7 repelling beads joined by 10 springs

Classical beads a to g move in three dimensions. Each of the springs ab, ag, bc, bd, be, cd, ce, cg, de, ef has the energy r²/2, and each of the 21 pairs of beads adds 1/r, r being their distance. Springs can cross. Enclose the lowest energy E₀.

Bounds are rounded outwards (lower ones down, upper ones up), the best c down, and energies in other dimensions up. Gaps come from the printed bounds.

For any w > 0, 1/r ≥ m(w) − wr²/2 with m = (3/2)w^(1/3), and equality at w = 1/r³. Giving each pair a weight w leaves Σ m(w) plus a quadratic form in the positions, with the matrix Ω = L − L(w), where L is the springs' graph Laplacian and L(w) that of the weights. So Ω ⪰ 0 proves E₀ ≥ Σ m(w).

Equal weights. The degrees are 2, 4, 4, 3, 4, 1, 2, and det(λ − L) = λ(λ² − 6λ + 4)(λ² − 6λ + 7)(λ² − 8λ + 14). Its lowest nonzero root, 0.7639, must cover the eigenvalue 7w of L(w), so w = 0.1091 (rounded down) and E₀ ≥ 15.05.

Paths. There are 10, 9, 2 pairs at graph distances D = 1, 2, 3. Try w = c/D³. By Cauchy–Schwarz a pair's r² is at most D times the sum of r² along a shortest path, so it loads each spring there by c/D², shared equally among such paths. The loads, divided by c, are
ef: 1 + 3/4 + 2/9 = 1.9722
ab cg: 1 + 3/4 + 1/9 = 1.8611
be ce: 1 + 2/4 + 1/9 = 1.6111
ag bc bd cd de: 1 + 1/4 = 1.25
Loads up to 1 keep Ω ⪰ 0, so c ≈ 0.5070. The unrounded c gives m ≈ 1.1961, 0.5981, 0.3987 and E₀ ≥ 18.14. Testing Ω directly allows c = 0.5901, for 19.08.

Free weights. E is convex in the Gram matrix of the beads, so its minimum in 6 dimensions is easy to find, and its unrounded distances give the best w, here rounded down.
pairs | D | r | w | m
ab cg | 1 | 1.299 | 0.455 | 1.15371
ag | 1 | 1.110 | 0.731 | 1.35123
bc | 1 | 0.996 | 1.01 | 1.50498
bd cd | 1 | 1.068 | 0.82 | 1.40399
be ce | 1 | 1.207 | 0.568 | 1.24225
de | 1 | 1.025 | 0.929 | 1.46363
ef | 1 | 1.286 | 0.47 | 1.16625
ac bg | 2 | 1.671 | 0.214 | 0.89721
ad dg | 2 | 2.201 | 0.0938 | 0.68154
ae eg | 2 | 2.417 | 0.0708 | 0.62054
bf cf | 2 | 2.427 | 0.0699 | 0.61790
df | 2 | 2.160 | 0.0992 | 0.69438
af fg | 3 | 3.614 | 0.0211 | 0.41449
Ω has the diagonal 0.414, 0.863, 0.863, 0.144, 1.323, 0.249, 0.414, and exact elimination finds only the positive pivots 0.414, 0.146, 0.171, 0.02, 0.008, 0.0005. So E₀ ≥ 20.2437. Weights of 14 digits (<0.01 s) give 20.250674, and with the best of 150 descents in 3D,
20.250674 ≤ E₀ ≤ 20.250675.

Relative to the upper bound, the gap is 26% with equal weights, 10% with paths, 5.8% with the best c and under 0.0001% with free weights. The relaxed optimum spans 3 dimensions (numerically), with Σx² = 9.70, 1.11, 1.05 along its principal axes. The best energies found in 1D (22.5057) and in 2D (20.4368) obey the same bound.